Lower bounds from smaller clusters, for charges (+3, −1, −1, −2) of masses (∞, 5, 5, 1) in a plane

Four point charges move in a continuous plane, with H = Σ pᵢ²/2mᵢ + Σᵢ<ⱼ qᵢqⱼ/rᵢⱼ and ħ = 1. Particles 1 to 4 have charges +3, −1, −1, −2 and masses ∞, 5, 5, 1. E is the bottom of the spectrum, with identical particles symmetric in space. Labels such as 12 name groups of particles. Bound E by splitting H.

Bounds are rounded outwards (lower ones down, upper ones up). Gaps, and percentages of them, come from the printed numbers.

If H is split into pieces, E is at least the sum of their ground energies. An attraction −g/r with kinetic energy νk²/2, where the momentum k is conjugate to the separation, has the ground energy −2g²/ν. An isolated pair has ν = 1/mᵢ + 1/mⱼ:
attracting pairs | g | ν | energy alone
12, 13 | 3 | 0.2 | −90
14 | 6 | 1 | −72

Drop the repulsions (23, 24, 34) and divide each particle's kinetic energy equally among its attractions. Rounded down, the pairs get ν₁₂ = ν₁₃ = 0.2; ν₁₄ = 1, so E ≥ −2[2 × 9/0.2 + 36/1] = −252.00. Letting each k mix in the other particles' momenta was found to gain under 2%.

A triple can also keep part of a repulsion. Each takes a positive part of the kinetic form, which fixes its three ν (rounded here, with their shares of the isolated values; the rest of each is spent in triples that lack that pair). Its energy is at least inf (hφ)/φ for its Hamiltonian h and any φ > 0 (Barta). Here log φ is a polynomial of 255 terms in compactified distances, and Bernstein expansions verify the infimum. With optimized shares:
123: potential −1.89/r₁₂ − 1.89/r₁₃ + 1/r₂₃, with ν₁₂ = 0.1228 (61%), ν₁₃ = 0.1228 (61%), ν₂₃ = 0.2342 (59%). Its pair 12 alone would have −58.18, and the triple is above −85.166.
124 (and likewise 134): potential −1.11/r₁₂ − 3/r₁₄ + 2/r₂₄, with ν₁₂ = 0.07705 (39%), ν₁₄ = 0.49857 (50%), ν₂₄ = 0.54003 (45%). Its pair 14 alone would have −36.10, and the triple is above −38.723.
So E ≥ −85.166 − 2 × 38.723 ≥ −162.62.

From above, 200 correlated Gaussians give E ≤ −160.03, in ball arithmetic. Relative to that energy:
pieces | E ≥ | gap | seconds
pairs, equal shares | −252.00 | 57% | –
triples | −162.62 | 1.6% | 61
Thus −162.62 ≤ E ≤ −160.03, from the row for triples. Triples close 97% of the gap that pairs leave.

The rest is uncertified. The triples' own trial energies add up to −161.61, so up to about 39% of their gap comes from bounding them, and the rest from the splitting. With the repulsions dropped, the best triples would give about −252. In the Gaussian state the repulsion is 28.0 (23) and 40.4 (24, 34), or 74% of the pairs' gap of 91.97. Each triple's mean in that state exceeds its bound. The last column is the loss, relative to |E|, of the best splitting without that triple and its copies.
triple | mean | excess, over all copies | loss without it
123 | −84.488 | 0.678 | 19%
124 (×2) | −37.771 | 1.904 | 36%

The relaxations' optimal ⟨1/r⟩, beside the Gaussian state's:
pairs | coupling | triples' optimum | Gaussians
12, 13 | −3 | 52 | 52.5
14 | −6 | 13 | 12.2
23 | +1 | 27 | 28.0
24, 34 | +2 | 9.8 | 10.1